Ising network of six spins with a uniform cavity mode

With Pauli matrices X, Y, Z, and no cut-off on the quanta, whose energy is the unit,
H = h + a†a + gV(a + a†), g = 0.4,
h = 0.5(X₁ + X₂ + X₃ + X₄ + X₅ + X₆) + Z₁Z₂ + Z₂Z₃ + Z₂Z₄ + Z₂Z₅ + Z₃Z₄ + Z₃Z₅ + Z₃Z₆ + Z₄Z₅ + Z₄Z₆,
V = Z₁ + Z₂ + Z₃ + Z₄ + Z₅ + Z₆.
Enclose the lowest energy E.

Bounds are rounded outwards (lower ones down, upper ones up). Gaps come from the printed numbers.

h has the lowest level −5.5394. With |A|² = A†A, dropping |a + gV|² leaves h − 0.16V² ≥ −5.716, where
V² = 6 + 2(Z₁Z₂ + Z₁Z₃ + Z₁Z₄ + Z₁Z₅ + Z₁Z₆ + Z₂Z₃ + Z₂Z₄ + Z₂Z₅ + Z₂Z₆ + Z₃Z₄ + Z₃Z₅ + Z₃Z₆ + Z₄Z₅ + Z₄Z₆ + Z₅Z₆).
The bound ignores the commutators
C = [h, V] = −i(Y₁ + Y₂ + Y₃ + Y₄ + Y₅ + Y₆),
D = [V, C] = −2(X₁ + X₂ + X₃ + X₄ + X₅ + X₆),
C†C = 6 + 2(Y₁Y₂ + Y₁Y₃ + Y₁Y₄ + Y₁Y₅ + Y₁Y₆ + Y₂Y₃ + Y₂Y₄ + Y₂Y₅ + Y₂Y₆ + Y₃Y₄ + Y₃Y₅ + Y₃Y₆ + Y₄Y₅ + Y₄Y₆ + Y₅Y₆).

Eigenstates have ⟨[H, Va]⟩ = ⟨(C − V)a − gV²⟩ = 0. Adding cg times this and its adjoint turns the square into |a + g(1 − c)V − gcC|², and leaves h − g²[(1 + c²)V² − c(1 − c)D + c²C†C]. Its lowest level, a lower bound on E for any c, is at least −5.644 at c = 0.1, −5.627 at 0.15, −5.623 at 0.2, −5.631 at 0.25 and −5.651 at 0.3 (near the best of eleven values tried, 30 ms in all). For c = 0.2 the operator is
h − 0.1664V² + 0.0256D − 0.0064C†C = −1.0368 + 0.4488(X₁ + X₂ + X₃ + X₄ + X₅ + X₆) − 0.0128(Y₁Y₂ + Y₁Y₃ + Y₁Y₄ + Y₁Y₅ + Y₁Y₆ + Y₂Y₃ + Y₂Y₄ + Y₂Y₅ + Y₂Y₆ + Y₃Y₄ + Y₃Y₅ + Y₃Y₆ + Y₄Y₅ + Y₄Y₆ + Y₅Y₆) + 0.6672(Z₁Z₂ + Z₂Z₃ + Z₂Z₄ + Z₂Z₅ + Z₃Z₄ + Z₃Z₅ + Z₃Z₆ + Z₄Z₅ + Z₄Z₆) − 0.3328(Z₁Z₃ + Z₁Z₄ + Z₁Z₅ + Z₁Z₆ + Z₂Z₆ + Z₅Z₆).

The adiabatic bound works with the coordinate q = (a + a†)/2 instead. The zero-point energy of an oscillator of frequency κ gives a†a ≥ (1 − κ²)q² − (1 − κ)/2, and what is left can be minimized at each q. The lowest level of h + 0.8qV is concave in q, so it lies above its chords, and its slope is at most 4.8 in size. At q = 0, ±0.4, …, ±2.8 it is at least −5.54, −5.576, −5.718, −6.069, −6.638, −7.348, −8.183, −9.145. With κ = 0.6 the worst piece is −5.54 − 0.09q + 0.64q² − 0.2, at q ≈ 0.070, so E ≥ −5.744. A finer and wider grid gives −5.690 at κ = 0.7, and a coherent state at q = 0 gives E ≤ −5.539.

Ritz gives −5.5777 with 1 quantum, −5.5834 with 2 and −5.584543 with 4. From below, E ≥ x if every 64×64 pivot Fₙ = h + n − x − (n + 1)g²VFₙ₊₁⁻¹V is positive, where a completed square shows Fₙ ≥ n/2 for large n. With that and Ritz at 30 quanta, E is in [−5.5845733, −5.5845732] (0.1 s). Relative to the shift from h's level (≈ 0.0452) the gaps are 291% (square), 85% (commutator) and 233% (adiabatic).

uncertified means | h | V² | D | C†C
lowest level at c = 0 | −5.47 | 1.53 | 6.23 | 7.68
at c = 0.2 | −5.51 | 1.25 | 5.60 | 7.66
Ritz state, with ⟨a†a⟩ ≈ 0.024 | −5.49 | 1.06 | 5.12 | 7.99

As g varies, with the lower bounds on the left:
g | square | commutator (c) | adiabatic (κ) | E | coherent state
0.1 | −5.548 | −5.544 (0.2) | −5.547 (0.985) | [−5.542, −5.541] | −5.539
0.2 | −5.574 | −5.557 (0.2) | −5.570 (0.94) | [−5.549, −5.548] | −5.539
0.3 | −5.625 | −5.581 (0.2) | −5.615 (0.85) | [−5.562, −5.561] | −5.539
0.4 | −5.716 | −5.623 (0.2) | −5.690 (0.7) | [−5.585, −5.584] | −5.539
0.6 | −6.457 | −6.174 (0.15) | −6.163 (0.05) | [−5.877, −5.876] | −5.671
0.8 | −14.285 | −14.272 (0.02) | −14.710 (0) | [−14.216, −14.215] | −14.209